Laser alignment of singlet SiCl₂ at 50 GW/cm²

Treat singlet SiCl₂ as a rigid rotor with polarizabilities 10.93, 8.71 and 6.82 Å³ along its principal axes of inertia a, b and c (B3LYP/def2-TZVPPD), in a linearly polarized, nonresonant laser. With no angular momentum about the polarization, a state is a function of the polarization's direction n = (x, y, z) in that frame. In GHz, with L = −i n×∇ on the unit sphere, rounded rotational constants, a coupling of 0.3163 per Å³·GW/cm² and an isotropic shift dropped,

H = 14.5 L_x² + 2.73 L_y² + 2.3 L_z² − 65x² − 29.9y².

Ignoring nuclear spin, bound the ground level E, the distance δ to the lowest level that is odd under n → −n, and the alignment ⟨x²⟩. All claims are about this model, not about experiment.

Bounds, including derived ones, are rounded outwards (lower ones down, upper ones up). Percentages come from the printed numbers.

Write X = x², Y = y² and Z = z², so that X + Y + Z = 1. Since ‖(iL_x − w·yz)ψ‖² ≥ 0, L_x² ≥ w(Z − Y) − w²YZ for any real w, and cyclically for the other axes. The choices w = (−0.5, 4.08, −3.57) give

14.5 L_x² ≥ −7.25(Z − Y) − 3.625YZ,
2.73 L_y² ≥ 11.1384(X − Z) − 45.444672ZX,
2.3 L_z² ≥ −8.211(Y − X) − 29.31327XY,

so H ≥ U ≈ −45.651X − 30.861Y − 18.388Z − 3.625YZ − 45.445ZX − 29.313XY. A quadratic on a triangle is lowest at a corner, or at a stationary point of an edge or of the inside. The corners give −45.651, −30.861 and −18.388, and the stationary points −47.469 at (0.8, 0, 0.2), −47.450 at (0.752, 0.248, 0) and −47.484 at (0.778, 0.099, 0.122). Hence E ≥ −47.49, where the potential alone gives −65.

The table shows what each square is worth, with the other w's optimized again. If the w's add to zero, U is the local energy of the exponential of a quadratic form, as in Barta's method. Slack is the distance to the best upper bound below, −45.4271304, relative to the zero-point energy 19.6.

choice | bound | slack
all three free | −47.49 | 11%
sum zero: (−0.5, 4.1, −3.6) | −47.49 | 11%
without 14.5 L_x² | −47.72 | 12%
without 2.73 L_y² | −53.48 | 41%
without 2.3 L_z² | −51.61 | 32%

Here the third free parameter gains almost nothing over Barta's form.

From above, |x|³ has ⟨x²⟩ = 7/9 and energy 5.03·9/5 − 65·7/9 − 29.9/9, so E ≤ −44.82, too high by 3.1% of the zero-point energy. To converge, keep the spherical harmonics of one parity up to degree J (Ritz's upper bound), and among the rest replace the potential by −65. That lowers H and leaves only degree J + 2 coupled, while higher degrees lie above 2.3(J + 4)(J + 5) − 65.

J (even, odd) | E | odd level | δ | time
0, 1 | [−59, −31] | [−51, −39] | [−20, 20] | 10 ms
2, 3 | [−46.5, −44.0] | [−45.38, −44.97] | [−1.4, 1.6] | 10 ms
4, 5 | [−45.439, −45.390] | [−45.2523, −45.2473] | [0.137, 0.192] | 20 ms
6, 7 | [−45.42719, −45.42682] | [−45.251415, −45.251391] | [0.17540, 0.17580] | 20 ms
8, 9 | [−45.4271316, −45.4271304] | [−45.251411836, −45.251411782] | [0.175718, 0.175720] | 30 ms

This passes the three squares at J = 2. Without the laser δ would be 5.03, so it is now 0.035 of that. E is concave in the coefficient 65 of −x², with slope −⟨x²⟩. It is at least −44.8927 at 64.3 and −45.9631 at 65.7, and at most −45.4271 midway. So (−44.8927 + 45.4271)/0.7 ≤ ⟨x²⟩ ≤ (−45.4271 + 45.9631)/0.7, and the a axis of singlet SiCl₂ has 0.7634 ≤ ⟨x²⟩ ≤ 0.7658. The last Ritz state has means (0.765, 0.125, 0.111) for (X, Y, Z), uncertified.

Gaps and ratios use the printed bounds unless stated. Intermediate decimals and uncertified values are each rounded from full precision.